The Hartree–Fock weight in triplet AsCl, from energy moments

AsCl has a bond of 2.17 Å, with z pointing from As to Cl. Ĥ is the Coulomb Hamiltonian of 12 electrons (38 more are frozen) in 8 orbitals: 10σ² 11σ² 12σ² 5π⁴ 6π² of Hartree–Fock (ROHF) in cc-pVTZ, and the virtual combination closest to the STO-3G space. Its rounded integrals define a finite-basis problem, not the continuum one. Energies are in mEh, with totals counted from E(ROHF) = −2693.779 Eh. The spin-averaged Fock levels are 10σ −1095 (89% on Cl), 11σ −734 (75% on As), 12σ −481, 5π −481, 6π −162 (96% on As) and 13σ 192 (69% on As). Percentages are uncertified weights of orbitals on atoms and, below, of vectors in excitations i → a of the ROHF determinant (only the largest are listed).

ψ is the lowest of 96 ³A₂ states (in C₂v), with energy E₀. Bound w = |⟨Φ|ψ⟩|², for the ROHF determinant Φ, from its Lanczos coefficients a_k (diagonal) and b_k, which encode its energy moments, and a sharp floor under the second level. Bounds are rounded outwards. Widths are taken from the printed bounds; other table entries, intermediate steps and diagnostics use unrounded values.

As exceptions, (V/D)², the share of the variance and the share of the slack come from the printed numbers.

The second ³A₂ level (90% 5π → 6π), rounded down, is β = 211. A verified Cholesky factorization of Ĥ − β plus a rank-one term proves that only ψ lies below it (this step needs the whole matrix, and is not timed below). So w is Φ's whole weight below 211. These are the heaviest excitations in ψ, each with the norm V and mean energy D of its part of ĤΦ, and the first-order weight (V/D)² (all uncertified):
excitation | coupling V | energy D | (V/D)² | weight in ψ
12σ² → 13σ² | 86 | 841 | 0.010 | 0.0088
12σ 5π → 6π 13σ | 56 | 856 | 0.0043 | 0.0052
11σ → 13σ | 29 | 636 | 0.0021 | 0.0023
11σ² → 13σ² | 61 | 1249 | 0.0024 | 0.0017
5π → 6π | 0 | – | 0 | 0.0017

Their V² make up 79% of the variance, b₁² = 138.43². With a₁ = 0, Cantelli's inequality gives w ≥ 211²/(211² + 138.43²) ≈ 0.699. Next, a₂ = 1187.76, so the Ritz values are 593.88 ∓ √(593.88² + 138.43²) = −15.92 and 1203.68. As E₀ is below the first, averaging (Ĥ − 1203.68)² in Φ gives w ≤ (138.43² + 1203.68²)/1219.60² ≈ 0.987 (Gauss). For the other side, the pivots of the Lanczos matrix minus β start from d₁ = −211, with d₂ = 1187.76 − 211 + 138.43²/211 = 1067.6. Closing the chain with a* = β + b₂²/d₂ = 211 + 497.83²/1067.6 = 443.1 makes β an eigenvalue, with the levels −27.8, 211 and 1447.7 (Gauss–Radau) and the lowest eigenvector (1, −0.2008, 0.2123). No spectrum with these moments has less weight below β (Chebyshev–Markov–Stieltjes), so w ≥ 1/(1 + 0.2008² + 0.2123²) ≈ 0.921.

Repeating this for 10 steps (0.3 ms to find a_k and b_k), the lowest levels also enclose E₀ (Lehmann, Ritz). The last column uses the uncertified w = 0.97711:
k | a_k | b_k | d_k | a* | E₀ ≥ | E₀ ≤ | w ≥ | w ≤ | width/(1 − w)
1 | 0 | 138 | −211 | 120 | −90.9 | 0 | 0.699 | 1 | 13
2 | 1188 | 498 | 1068 | 443 | −27.8 | −15.9 | 0.921 | 0.987 | 2.9
3 | 1648 | 678 | 1205 | 593 | −20.5 | −18.1 | 0.965 | 0.982 | 0.74
4 | 1743 | 967 | 1150 | 1025 | −19.38 | −18.60 | 0.9731 | 0.9798 | 0.29
5 | 2319 | 1145 | 1294 | 1223 | −19.09 | −18.78 | 0.9756 | 0.9788 | 0.14
6 | 2327 | 1129 | 1104 | 1366 | −19.01 | −18.87 | 0.9765 | 0.9781 | 0.070
7 | 2139 | 692 | 773 | 831 | −18.969 | −18.929 | 0.97691 | 0.97748 | 0.025
8 | 1464 | 725 | 633 | 1040 | −18.960 | −18.946 | 0.97703 | 0.97726 | 0.010
9 | 2077 | 1096 | 1037 | 1368 | −18.9567 | −18.9511 | 0.97708 | 0.97719 | 0.0048
10 | 2016 | 736 | 648 | 1048 | −18.9557 | −18.9539 | 0.977100 | 0.977138 | 0.0017

At k = 3, 71% of the slack is in the lower bound, whose spectrum puts 0.021 at 211. The true second level has no weight, and the heaviest excited levels have 0.0025 at 219 (85% 5π → 6π), 0.0042 at 693 (51% 11σ → 13σ) and 0.0039 at 852 (27% 12σ² → 13σ²), uncertified. Lowering β to 96 or 27 would leave w ≥ 0.929 or 0.744. Knowing E₀ = −18.96 would give Eckart's w ≥ 211/229.96 ≈ 0.917, and Gordon's w ≤ 1/(1 + (18.96/138.43)²) ≈ 0.982, and then [0.9691, 0.9789] at k = 2, [0.9755, 0.9779] at k = 3 and [0.97663, 0.97745] at k = 4.

Varying As–Cl, with new orbitals each time:
As–Cl | b₁ | a₂ | b₂ | β | w ≥ (Cantelli) | w at k = 2 | w later | heaviest excitation
1.90 Å | 141 | 1406 | 550 | 264 | 0.778 | [0.948, 0.991] | [0.9826, 0.9858] at k = 4 | 0.43% 12σ² → 13σ²
2.17 Å | 138 | 1188 | 498 | 211 | 0.699 | [0.921, 0.987] | [0.9756, 0.9788] at k = 5 | 0.88% 12σ² → 13σ²
2.50 Å | 133 | 978 | 468 | 160 | 0.590 | [0.868, 0.983] | [0.9604, 0.9622] at k = 7 | 1.9% 12σ² → 13σ²
2.90 Å | 127 | 827 | 443 | 104 | 0.400 | [0.756, 0.978] | [0.9207, 0.9244] at k = 8 | 3.6% 12σ² → 13σ²
3.50 Å | 122 | 734 | 407 | 42 | 0.106 | [0.462, 0.975] | [0.7736, 0.7772] at k = 11 | 15% 12σ → 13σ

So w falls at each step from 1.90 Å to 3.50 Å.